Rabi model with a Stark term: lowest level of a sector

A doublet (σz = ±1, σ₊ = σ₋† = |↑⟩⟨↓|) couples to an untruncated oscillator a. In units of a's quantum,
H = a†a + 1.5σz + 0.5σz a†a + 0.8(a + a†)(σ₊ + σ₋).
Enclose the lowest energy E among the states that H connects to |0,↓⟩ (no quanta).

Bounds are rounded outwards (lower ones down, upper ones up). Gaps, misses and percentage errors come from the printed numbers.

aσ₊ annihilates |0,↓⟩, and a†σ₊ and a†σ₋ alternately generate |0,↓⟩, |1,↑⟩, |2,↓⟩, |3,↑⟩, |4,↓⟩, …. In this chain d(n) = ⟨n|H|n⟩ and β(n) = ⟨n−1|H|n⟩², counting sites from 0.
|2j,↓⟩: d(2j) = 2j − 1.5 − 0.5(2j) = j − 1.5, β(2j) = 0.64(2j).
|2j+1,↑⟩: d(2j+1) = (2j+1) + 1.5 + 0.5(2j+1) = 3j + 3, β(2j+1) = 0.64(2j+1).
Thus d = −1.5, 3, −0.5, 6, 0.5, 9, 1.5, 12, … and β = 0, 0.64, 1.28, 1.92, 2.56, 3.2, 3.84, 4.48, ….

For any weight q > 0, a link can lower the energy by at most qψ(n)² + (β/q)ψ(n−1)², by a completed square. So H ≥ diag R, with R(n) = d(n) − q(n) − β(n+1)/q(n+1) and q(0) = 0. The weights q(2j) = 0.2(2j) and q(2j+1) = 1.25(2j+1) give
R(2j) = j − 1.5 − 0.2(2j) − 0.512 = 0.6j − 2.012,
R(2j+1) = 3j + 3 − 1.25(2j+1) − 3.2 = 0.5j − 1.45.
So R = −2.012, −1.45, −1.412, −0.95, −0.812, … and E ≥ R(0) = −2.012.

Now keep sites 0 to 5 exact. For the tail, q(2j) = 0.4(2j) and q(2j+1) = 1.25(2j+1) give
R(2j) = j − 1.5 − 0.4(2j) − 0.512 = 0.2j − 2.012,
R(2j+1) = 3j + 3 − 1.25(2j+1) − 1.6 = 0.5j + 0.15.
Beyond site 5, R(n) ≥ R(6) = −1.412 ≥ x = −1.6964, so there the pivots of H − x, eliminated inwards by p(n) = d(n) − x − β(n+1)/p(n+1), are at least q(n). From q(6) = 2.4, rounding down:
p(5): 10.6964 − 3.84/2.4 → 9.0964
p(4): 2.1964 − 3.2/9.0964 → 1.8446
p(3): 7.6964 − 2.56/1.8446 → 6.3085
p(2): 1.1964 − 1.92/6.3085 → 0.892
p(1): 4.6964 − 1.28/0.892 → 3.2614
p(0): 0.1964 − 0.64/3.2614 → 0.0001
All are positive, so E ≥ −1.6964. The state ψ = (100, −25, 31, −7, 6, −1) has Σψ² = 11672 and Σdψ² = −15000 + 1875 − 480.5 + 294 + 18 + 9 = −13284.5, and the links subtract 2(2500√0.64 + 775√1.28 + 217√1.92 + 42√2.56 + 6√3.2) ≥ 6510.8, so ⟨H⟩ ≤ (−13284.5 − 6510.8)/11672 ≤ −1.6959.

The coupling lowers the level by S = d(0) − E ≈ 0.196. Each row is a separate certificate, whose pivots keep more digits than the worked ones.
last site kept | lower (pivots) | upper (chain cut there) | gap/S | time
1 | −1.82 (tail) | −1.63 | 0.97 | 3 ms
2 | −1.720 | −1.678 | 0.21 | 4 ms
4 | −1.6968 | −1.6954 | 0.0071 | 4 ms
5 | −1.69626 | −1.69609 | 8.7e-4 | 3 ms
7 | −1.6962255 | −1.6962232 | 1.2e-5 | 3 ms
9 | −1.696225046 | −1.696225025 | 1.1e-7 | 4 ms
(tail): set by the least R further out.

The bound −2.012 misses by 161% of S, of which 28% is ⟨R⟩ − R(0) and 72% the dropped squares. Uncertified, ⟨a†a⟩ ≈ 0.242 and ⟨σz⟩ ≈ −0.889.

Second-order perturbation theory about site 0 gives −1.5 − 0.64/4.5 ≈ −1.6422, which is too high by 28% of S. Fourth order adds (0.64/4.5²)(0.64/4.5 − 1.28/1) ≈ −0.0360, and the sum, −1.6782, is too high by 9.2% of S. Without the odd links (rotating-wave approximation) the lowest level is the unpaired |0,↓⟩, at −1.5, which is too high by 100% of S.

With the couplings scaled by λ, new round weights, and the miss and S taken from each row's upper bound:
λ | bound from the least R | E | its miss/S
0.25 | −1.53200 | [−1.50904, −1.50903] | 254%
0.5 | −1.6280 | [−1.5381, −1.5380] | 237%
1.5 | −2.460 | [−2.230, −2.229] | 32%
2 | −3.548 | [−3.313, −3.312] | 13%
3 | −9.27 | [−6.67, −6.66] | 51%